The order of the levels of a Klapisch-type model potential

In the continuum in three dimensions, H = −½∇² + V(r) in atomic units, with V(r) = −(1 + 4e^(−4r) + 2r e^(−2r))/r. A level's label starts with its number of radial nodes plus ℓ + 1. In what order do the lowest levels come, and how short a proof does each step have?

Bounds are rounded outwards (lower ones down, upper ones up), and each staircase's heights away from the curve that it bounds, sometimes with an extra margin. Gaps between levels come from the printed numbers.

At a fixed energy ε, w = √r times the radial function obeys w″ = Qw in the variable ln r, with Q = (ℓ + ½)² + 2r²(V − ε). By Sturm's theorem its zeros count the sector's levels below ε, and raising Q can only remove zeros. So a staircase above Q can prove that one level is below ε, and a staircase below Q that the next is above. The table lists consecutive levels from a validated integration, with the running number of states, not counting spin. It then gives the gap to the next level, between the middles of their intervals and relative to the lower one's binding energy, a separating ε, and the fewest steps found for the two staircases, with at most 60 each and round radii.

level | E between | states | gap | ε | steps
1s | −4.194 and −4.193 | 1 | 94% | −1.4 | 6 + 3
2s | −0.2694 and −0.2693 | 2 | 48% | −0.18 | 11 + 4
2p | −0.1408 and −0.1407 | 5 | 37% | −0.11 | 8 + 15
3s | −0.08826 and −0.08825 | 6 | 32% | −0.07 | 17 + 12
3p | −0.06033 and −0.06032 | 9 | 7.7% | −0.057 | 39 + 33
3d | −0.05569 and −0.05568 | 14 | 22% | −0.052 | 15 + 21
4s | −0.04367 and −0.04366 | 15 | 24% | −0.038 | 30 + 17
4p | −0.03326 and −0.03325 | 18 | 5.8% | – | none found
4d | −0.03133 and −0.03132 | 23 | – | – | –

Two of these pairs of staircases are written out below. On a step of height ±k², let a be k times its length in ln r. Then y = w′/w becomes k(y + k tanh a)/(k + y tanh a) for +k², and k(y − k tan a)/(k + y tan a) for −k². A finite first step starts w at y = k, and the last step adds a zero if it's entered with y < −k. A wall is an infinitely high step, which starts w at zero or ends the count. Each row gives the radius where a step ends, its height (proved in interval arithmetic), a, the new y and the zeros so far. The proof itself uses unrounded a and y.

For 2p < −0.11, Q = 2.25 − 2r + 0.22r² − 4r²e^(−2r) − 8r e^(−4r), and a staircase above Q must give at least one zero:
r | height | a | y | zeros
0.52 | 2.26 | – | 1.503 | 0
1.25 | 0.37 | 0.5335 | 0.8160 | 0
2 | −0.48 | 0.3256 | 0.4164 | 0
2.95 | −1.16 | 0.4186 | −0.05352 | 0
6 | −1.83 | 0.9604 | −2.107 | 0
8.2 | 0.65 | 0.2518 | −5.366 | 0
14 | 17.38 | 2.230 | 5.015 | 1
∞ | wall | – | – | 1

For 3s > −0.11, Q = 0.25 − 2r + 0.22r² − 4r²e^(−2r) − 8r e^(−4r), and a staircase below Q must give at most two zeros:
r | height | a | y | zeros
0.0145 | 0.11 | – | 0.3317 | 0
0.034 | −0.06 | 0.2087 | 0.2174 | 0
0.057 | −0.24 | 0.2531 | 0.08135 | 0
0.087 | −0.44 | 0.2805 | −0.1060 | 0
0.12 | −0.63 | 0.2552 | −0.3244 | 0
0.175 | −0.88 | 0.3539 | −0.7693 | 0
0.29 | −1.23 | 0.5602 | −2.593 | 0
1 | −2.22 | 1.844 | 0.3771 | 1
1.4 | −2.64 | 0.5467 | −0.5360 | 1
2 | −3.17 | 0.6350 | −2.375 | 1
6.9 | −4.31 | 2.571 | −0.6009 | 2
8.3 | −3.08 | 0.3242 | −1.345 | 2
10 | −1.2 | 0.2041 | −2.108 | 2
12.5 | 2.24 | 0.3340 | −2.977 | 2
∞ | 9.62 | – | k ≈ 3.102 | 2

For 3s < −0.07, Q = 0.25 − 2r + 0.14r² − 4r²e^(−2r) − 8r e^(−4r), and a staircase above Q must give at least three zeros:
r | height | a | y | zeros
0.0225 | 0.26 | – | 0.5099 | 0
0.052 | 0.04 | 0.1675 | 0.3816 | 0
0.084 | −0.2 | 0.2145 | 0.2396 | 0
0.125 | −0.42 | 0.2576 | 0.06279 | 0
0.185 | −0.65 | 0.3161 | −0.1959 | 0
0.27 | −0.91 | 0.3607 | −0.6023 | 0
1 | −1.18 | 1.422 | 2.906 | 1
1.45 | −2.29 | 0.5623 | 0.8833 | 1
1.95 | −2.85 | 0.5002 | −0.03056 | 1
2.55 | −3.43 | 0.4968 | −1.044 | 1
5.1 | −4.09 | 1.402 | 6.367 | 2
9.2 | −6.3 | 1.481 | −0.7368 | 2
11 | −4.8 | 0.3915 | −1.906 | 2
13 | −2.08 | 0.2409 | −3.347 | 2
16 | 4.1 | 0.4204 | −7.405 | 2
24 | 32.9 | 2.326 | 6.668 | 3
∞ | wall | – | – | 3

For 3p > −0.07, Q = 2.25 − 2r + 0.14r² − 4r²e^(−2r) − 8r e^(−4r), and a staircase below Q must give at most one zero:
r | height | a | y | zeros
0.44 | 0.47 | – | 0.6856 | 0
0.8 | −0.04 | 0.1196 | 0.4686 | 0
1.15 | −0.49 | 0.2540 | 0.2444 | 0
1.55 | −0.98 | 0.2955 | −0.05301 | 0
2 | −1.49 | 0.3111 | −0.4519 | 0
2.55 | −2.1 | 0.3521 | −1.112 | 0
3.4 | −2.99 | 0.4974 | −3.150 | 0
10.5 | −4.9 | 2.496 | −0.7157 | 1
12.5 | −3.32 | 0.3177 | −1.510 | 1
15 | −0.88 | 0.1710 | −2.316 | 1
19 | 3.74 | 0.4572 | −3.051 | 1
∞ | 14.78 | – | k ≈ 3.844 | 1